Ground-state phase diagram of the lattice gas on the centred rectangular lattice

The infinite centred rectangular lattice consists of the integer points (x, y) with x + y even, with metric R² = x² + 2y². Each site has an occupation n = 0 or 1, and H = Σ V nᵢnⱼ + Σ Y nᵢnⱼnₖnₗ − Σ μ nᵢ, counting each pair once, with couplings labelled by symmetry class. Y acts on every image of the rhombus (1,−1), (0,0), (2,0), (1,1) (1 per site).

class | R² | example | pairs per site
1 | 3 | (0,0) to (1,1) | 2

Bound the ground-state energy per site, E₀, for all real V₁, Y and μ.

With spatial averages θ = ⟨n⟩, P = ⟨nᵢnⱼ⟩ and U = ⟨nᵢnⱼnₖnₗ⟩, the energy per site is E = −μθ + 2V₁P₁ + YU. An inequality that holds in every state of a small cluster can be averaged over all the cluster's symmetry images. That makes it a linear constraint on these moments in any configuration, periodic or not. Below, a, b, c, … are the values on a cluster's sites, in order, and brackets give the classes of their pairs.

On the pair a (0,0), b (1,1) [in class 1], L₁ = ⟨(1−a)(1−b)⟩ = 1 − 2θ + P₁ ≥ 0.
On the rhombus a (1,−1), b (0,0), c (2,0), d (1,1), add these lines, whose means follow the arrows:
  ab + ac + bd + cd → 4P₁
  −4abcd → −4U
Over 2⁴ states the least sum is 0, so L₂ = P₁ − U ≥ 0.
On the sites of L₂, add:
  2(a + b + c + d) → 8θ
  −3(ab + ac + bd + cd) → −12P₁
  4abcd → 4U
Over 2⁴ states the least sum is 0, so L₃ = 2θ − 3P₁ + U ≥ 0.

These, with the obvious U ≥ 0, enclose a polytope with 4 vertices. As E is linear, its least value at a vertex bounds E₀ from below.

vertex | k with Lₖ = 0 | θ | P₁ | U | E
I | 1, 2, 3 | 1 | 1 | 1 | 2V₁ + Y − μ
II | 2, 3 | 0 | 0 | 0 | 0
III | 1, 2 | 1/2 | 0 | 0 | −μ/2
IV | 1, 3 | 3/4 | 1/2 | 0 | (4V₁ − 3μ)/4

Periodic structures realize these:
I: the full lattice.
II: the empty lattice.
III: particles only where x ≡ 0 mod 2 (2-site cell).
IV: vacancies only at (0,0), with periods (2,2), (2,−2) (4-site cell).

As all 4 are realized, the bound is always exact. A realized vertex is a ground state wherever no adjacent vertex (in brackets) is lower:
I: μ ≥ 2V₁ + Y (II), μ ≥ 4V₁ + 2Y (III), μ ≥ 4V₁ + 4Y (IV).
II: 2V₁ + Y ≥ μ (I), μ ≤ 0 (III), 4V₁ ≥ 3μ (IV).
III: 4V₁ + 2Y ≥ μ (I), μ ≥ 0 (II), 4V₁ ≥ μ (IV).
IV: 4V₁ + 4Y ≥ μ (I), 3μ ≥ 4V₁ (II), μ ≥ 4V₁ (III).

The last table starts from the box in which each moment has its own range, and admits the Lₖ by cluster size. It counts the region's vertices and those that a structure realizes. The searches whose results were kept took 0.01 s, with candidate clusters and inequalities already listed.

inequalities | vertices | realized | relative volume
none | 8 | 2 | 24.0
up to 2 sites | 8 | 3 | 18.0
up to 4 sites | 4 | 4 | 1.00